Diffusion coefficient of a generalized exclusion process with up to 3 particles a site

Each site of an infinite chain holds 0 to 3 particles. Strings of adjacent sites change at these rates:
10 ⇌ 01: 1 both ways
11 ⇌ 02: 4 forward, 2 back
12 ⇌ 03: 1 both ways
20 ⇌ 11: 2 forward, 4 back
21 ⇌ 12: 1 both ways
22 ⇌ 13: 1/2 forward, 1 back
30 ⇌ 21: 1 both ways
31 ⇌ 22: 1 forward, 1/2 back
32 ⇌ 23: 4 both ways
In equilibrium the sites are independent, and 0, 1, 2, 3 have probabilities 1/6, 1/6, 1/3, 1/3. Particles are conserved, so there is no gap: if nothing else is conserved, hydrodynamics predicts that a wave of small wave number k relaxes at the rate Dk². Bound the Green–Kubo coefficient D.

Bounds are rounded outwards (lower ones down, upper ones up). Percentages come from the printed bounds, and the one after “at least” is rounded down.

The density is 11/6, and the particle number's variance per site is χ = 41/36. By the Varadhan–Spohn formula, Dχ is the infimum of ΣPc(d + δG)². The sum is over the forward moves, of probability P, rate c and particle displacement d, and δG is the change in any weighted count G of local patterns. G = 0 gives Dχ ≤ (1/36) + (1/36)(4) + (1/18) + (1/18)(2) + (1/18) + (1/9)(1/2) + (1/18) + (1/18) + (1/9)(4) = 35/36, so D ≤ 35/41.

Upper bounds. Let N count a pattern, with * for any site. Scaling one count optimally removes b²/A, where b = ΣPc·d·δG and A = ΣPc·δG². For G = N(23) − N(32), the flux Pc splits by (d, δG) as (1, −1): 10/81, (1, 0): 157/324, (1, 1): 25/81, (1, 2): 1/18. The distinct gains from a pattern of up to 2 sites that contains no 0, alone or less its mirror image:
G | b | A | D ≤
N(12) | 5/108 | 103/324 | 0.8478
N(13) | −5/108 | 31/108 | 0.8472
N(23) | 4/27 | 31/81 | 0.8034
N(12) − N(21) | 5/54 | 167/324 | 0.8391
N(13) − N(31) | −5/54 | 37/81 | 0.8372
N(23) − N(32) | 8/27 | 53/81 | 0.7359
Together, N(23) − N(32) and N(13) − N(31) have A = [[106,−61], [−61,74]]/162 and b = (8/27, −5/54). The weights −A⁻¹b = (−0.640, −0.325) remove b·A⁻¹b, and give D ≤ 0.7137.

Lower bounds. Take other reversible rates a, of either sign, on the same moves, such that forward minus backward rates in a window equal h(window less its last site) − h(window less its first). Then ΣPa·δG = 0 for every G, and Cauchy–Schwarz gives Dχ ≥ (ΣPad)²/Σ(Pa²/c).
With each rule padded to 2 sites, take a = 2 for 10→01, 2 for 11→02, 4 for 12→03, 1 for 20→11, 3 for 21→12, 1 for 22→13, 4 for 30→21, 2 for 31→22, 3 for 32→23. Then h = 2[1] + [2] + 4[3], where brackets test a pattern. So Dχ ≥ (4/3)²/(113/36), and D ≥ 0.4973.

Optimizing over all patterns, or all such rates, within a window:
sites | independent choices of a | D ≥ | D ≤ | seconds
2 | 3 | 0.4973 | 0.7113 | <0.01
3 | 3 | 0.4973 | 0.6853 | 0.07
4 | 24 | 0.6397 | 0.6798 | 1
5 | 78 | 0.6471 | – | 1

So 0.6471 ≤ D ≤ 0.6798, a width of 4.8% of the upper bound. The uncorrelated estimate G = 0 is too high by at least 25%. With the same rates at other densities (a on 4 sites, G on 3):
density | bound from G = 0 | D ≥ | D ≤
123/830 | 0.9179 | 0.9118 | 0.9124
27/44 | 0.7505 | 0.7016 | 0.7075
201/76 | 1.991 | 1.852 | 1.891
4707/1630 | 3.212 | 3.188 | 3.195